The order of the low levels of LiHeH₂⁵⁺ (line with spacings R, 2R/3 and R, R = 1.25 bohr)

Two electrons move in the continuum around fixed nuclei: He, Li, H(1) and H(2) lie on a line in that order, with spacings R, 2R/3 and R, where R = 1.25. In atomic units Ĥ = h₁ + h₂ + 1/r₁₂, with h = −∇²/2 − 2/r_He − 3/r_Li − 1/r_H(1) − 1/r_H(2). Energies omit the nuclear repulsion, 3/0.8333 + 1/1.25 + 6/1.25 + 2/2.0833 + 3/2.0833 + 2/3.3333 ≈ 12.200. The point group is C∞v, of whose rotations about the z axis only multiples of 45° are used to sort the states. Levels are numbered 1¹Σ⁺, 2¹Σ⁺, … in each sector. How much of their order can be proved?

Bounds are rounded outwards (lower ones down, upper ones up). Gaps come from the printed numbers.

The states of h below −1.71 are counted by the eigenvalues above 1 of its Birman–Schwinger kernel. Expanding that in 1540 Sturmians, with a bound on the rest, shows that eigenvalue number 16 is at most 0.965, so there are only 15: 7×σ + 3×π + δ. Gaussian orbitals |i⟩ approximate those, and 3×π + 6×σ + δ more allow for correlation. Bounds on their residuals prove h ≥ Σ eᵢ|i⟩⟨i| − 1.71(1 − P), where P projects on all 29. These are the main ones used below, with their radius about the centre of charge, their mean inverse distance from each kind of centre (which shows where they sit) and their e:

orbital | √⟨r²⟩ | ⟨1/r_He⟩ | ⟨1/r_Li⟩ | ⟨1/r_H(1)⟩ | ⟨1/r_H(2)⟩ | e
1σ | 0.579 | 0.83 | 3.00 | 1.21 | 0.48 | −7.794
2σ | 1.33 | 1.97 | 0.98 | 0.75 | 0.37 | −5.022
3σ | 1.45 | 0.66 | 1.08 | 1.36 | 0.86 | −3.918
1π | 1.31 | 0.69 | 1.00 | 0.78 | 0.44 | −3.532
4σ | 1.8 | 0.71 | 0.78 | 0.65 | 0.44 | −2.737
5σ | 2.2 | 0.53 | 0.69 | 0.83 | 1.03 | −2.552
2π | 1.9 | 0.64 | 0.62 | 0.63 | 0.47 | −2.429

Without repulsion a configuration has its bare energy, the sum of its e. A state with an electron outside P is only known to lie above −7.794 − 1.71 = −9.504, a ceiling on every bound from these orbitals. Bazley's projection restores part of the repulsion: by Cauchy–Schwarz, 1/r₁₂ is at least the operator that is (Q r₁₂ Q)⁻¹ on a set Q of configurations and 0 elsewhere, so that replacement lowers every level. Here Q holds all 841 products, and the true Ĥ in the same space gives upper bounds (8.2 s). Each gap is relative to the level's distance below the one-electron ion at −7.791.

level | leading configuration (uncertified) | its bare energy | lower | upper | gap
1¹Σ⁺ | (1σ)² 96% | −7.794 − 7.794 = −15.588 | −13.986 | −13.854 | 2.2%
1³Σ⁺ | 1σ 2σ 99% | −7.794 − 5.022 = −12.816 | −12.033 | −12.018 | 0.35%
2¹Σ⁺ | 1σ 2σ 97% | −7.794 − 5.022 = −12.816 | −11.872 | −11.826 | 1.1%
2³Σ⁺ | 1σ 3σ 97% | −7.794 − 3.918 = −11.712 | −10.975 | −10.961 | 0.44%
3¹Σ⁺ | 1σ 3σ 91% | −7.794 − 3.918 = −11.712 | −10.835 | −10.781 | 1.8%
1³Π | 1σ 1π 98% | −7.794 − 3.532 = −11.326 | −10.524 | −10.506 | 0.66%
1¹Π | 1σ 1π 95% | −7.794 − 3.532 = −11.326 | −10.423 | −10.384 | 1.5%
3³Σ⁺ | 1σ 4σ 91% | −7.794 − 2.737 = −10.531 | −9.915 | −9.892 | 1.1%
4¹Σ⁺ | 1σ 4σ 90% | −7.794 − 2.737 = −10.531 | −9.881 | −9.842 | 1.9%
4³Σ⁺ | 1σ 5σ 89% | −7.794 − 2.552 = −10.346 | −9.768 | −9.737 | 1.6%
5¹Σ⁺ | 1σ 5σ 88% | −7.794 − 2.552 = −10.346 | −9.696 | −9.632 | 3.5%
2³Π | 1σ 2π 99% | −7.794 − 2.429 = −10.223 | −9.655 | −9.628 | 1.5%
2¹Π | 1σ 2π 98% | −7.794 − 2.429 = −10.223 | −9.651 | −9.621 | 1.6%

The same calculation puts every other level at −9.504 or above, so exactly 5·1 + 2·2 + 4·3 + 2·6 = 33 states lie lower, counting each level's spin and spatial degeneracy. The proved order is 1¹Σ⁺ < 1³Σ⁺ < 2¹Σ⁺ < 2³Σ⁺ < 3¹Σ⁺ < 1³Π < 1¹Π < 3³Σ⁺ < 4¹Σ⁺ < 4³Σ⁺ < {5¹Σ⁺, 2³Π, 2¹Π}, with overlapping enclosures in braces.

Separate Temple–Lehmann bounds with correlated Gaussians narrow 1¹Σ⁺ to [−13.8630677, −13.8630252], 1³Σ⁺ to [−12.019605, −12.019409], 2¹Σ⁺ to [−11.83050, −11.83021], 3¹Σ⁺ to [−10.78995, −10.78904] and 1³Π to [−10.510355, −10.509446].

Where one configuration makes up at least half of both a triplet and a singlet of the same symmetry, the best of these enclosures test Hund's rule. The means are those of the pure configuration in each spin:

configuration | levels | ⟨r₁₂⟩ | ⟨1/r₁₂⟩ | singlet − triplet | lower level
1σ 2σ | 1³Σ⁺, 2¹Σ⁺ | 1.40, 1.24 | 0.814, 1.03 | [0.188909, 0.189395] | triplet
1σ 3σ | 2³Σ⁺, 3¹Σ⁺ | 1.50, 1.42 | 0.781, 1.02 | [0.17105, 0.18596] | triplet
1σ 1π | 1³Π, 1¹Π | 1.38, 1.25 | 0.856, 1.04 | [0.086446, 0.126355] | triplet
1σ 4σ | 3³Σ⁺, 4¹Σ⁺ | 1.73, 1.72 | 0.669, 0.746 | [0.011, 0.073] | triplet
1σ 5σ | 4³Σ⁺, 5¹Σ⁺ | 2.13, 2.09 | 0.597, 0.703 | [0.041, 0.136] | triplet
1σ 2π | 2³Π, 2¹Π | 1.89, 1.89 | 0.611, 0.629 | [−0.023, 0.034] | undecided